The dipole polarizability of a Coulomb tail with a modified core, in two dimensions

One particle moves in the 2D continuum with H = −½∇² + V and V = −(3/2)/(r + 1). The positive function ψ = (1 + r) exp(−r) solves Hψ = Eψ with E = −1/2, and so is the ground state. For W = r cos φ, bound α = 2⟨Wψ|(H − E)⁻¹|Wψ⟩/⟨ψ|ψ⟩ from both sides, using only averages in ψ. Bounds are rounded outwards. Widths are taken from the printed bounds; other table entries, intermediate steps and diagnostics use unrounded values.

As an exception, percentages come from the printed numbers.

The density ψ² has ⟨r⟩ = 14/9, ⟨r²⟩ = 10/3, ⟨r³⟩ = 9 and ⟨r⁴⟩ = 175/6. With u = rψ′/ψ, ⟨u²⟩ = 5/3, ⟨u²r⟩ = 5 and ⟨u²r²⟩ = 35/2, and by parts ⟨2urᵏ⟩ = −(k + 2)⟨rᵏ⟩. The angular factor Y = cos φ has mean square 1/2, and −r²∇²Y = Y.

For a trial response Fψ, the energy above E is ½⟨|∇F|²⟩, so Hylleraas's principle reads α ≥ ⟨4FW − |∇F|²⟩. With F = f(r)Y this is (1/2)⟨4fr − f′² − f²/r²⟩. The best multiple of r gives Kirkwood's α ≥ (1/2)×(20/3)²/2 = 100/9 ≈ 11.11. Adding r² gives the matrix [2, 14/3; 14/3, 50/3] and source v = (20/3, 18), so f = 61r/26 + 11r²/26 and α ≥ (1/2)×(907/39) = 907/78 ≈ 11.628.

From above, take any flow J that carries the induced charge, −∇·(ψ²J) = 2ψ²W. Then ⟨4FW − |∇F|²⟩ = ⟨|J|² − |J − ∇F|²⟩, so α ≤ ⟨|J|²⟩ (Thomson's principle), with no need for a gap. For J = aY r̂ + br∇Y, any a(r) fixes b = 2r² + ra′ + (1 + 2u)a, and α ≤ (1/2)⟨a² + b²⟩. A purely angular flow gives α ≤ 2⟨r⁴⟩ = 175/3 ≈ 58.34. For a = c, the bound is (1/2)[350/3 − 2×20c + Bc²], with B = 4×(5/3) − 2 = 14/3. At c = 30/7 it is α ≤ 325/21 ≈ 15.48. Two terms have B = [14/3, 32/3; 32/3, 100/3] and the source 3v, so a = 102/47 + 87r/94 and α ≤ 3283/282 ≈ 11.642.

With n terms on each side (powers 1, 2, 3, 4, … in f, and one lower in a):
n | ms | α ≥ | α ≤ | width/α
1 | 1 | 11.1 | 15.5 | 38%
2 | 2 | 11.628 | 11.642 | 0.12%
3 | 4 | 11.6311 | 11.6354 | 0.037%
4 | 9 | 11.6318 | 11.6334 | 0.014%
6 | 19 | 11.63207 | 11.63233 | 0.0022%
8 | 35 | 11.632103 | 11.632155 | 0.00045%
12 | 79 | 11.6321085 | 11.6321118 | 2.8×10⁻⁵%

Before rounding, the width is exactly ⟨|J − ∇F|²⟩. The flow accounts for 88% of it at n = 1 and 71% at n = 2. Kirkwood's value, 100/9, is 4.5% too low. Read backwards with the last row, Unsöld's α ≤ 2⟨W²⟩/Δ limits the gap Δ from E to this channel's spectrum to at most 0.2866. The continuum is 1/2 above E, so the channel holds a bound state.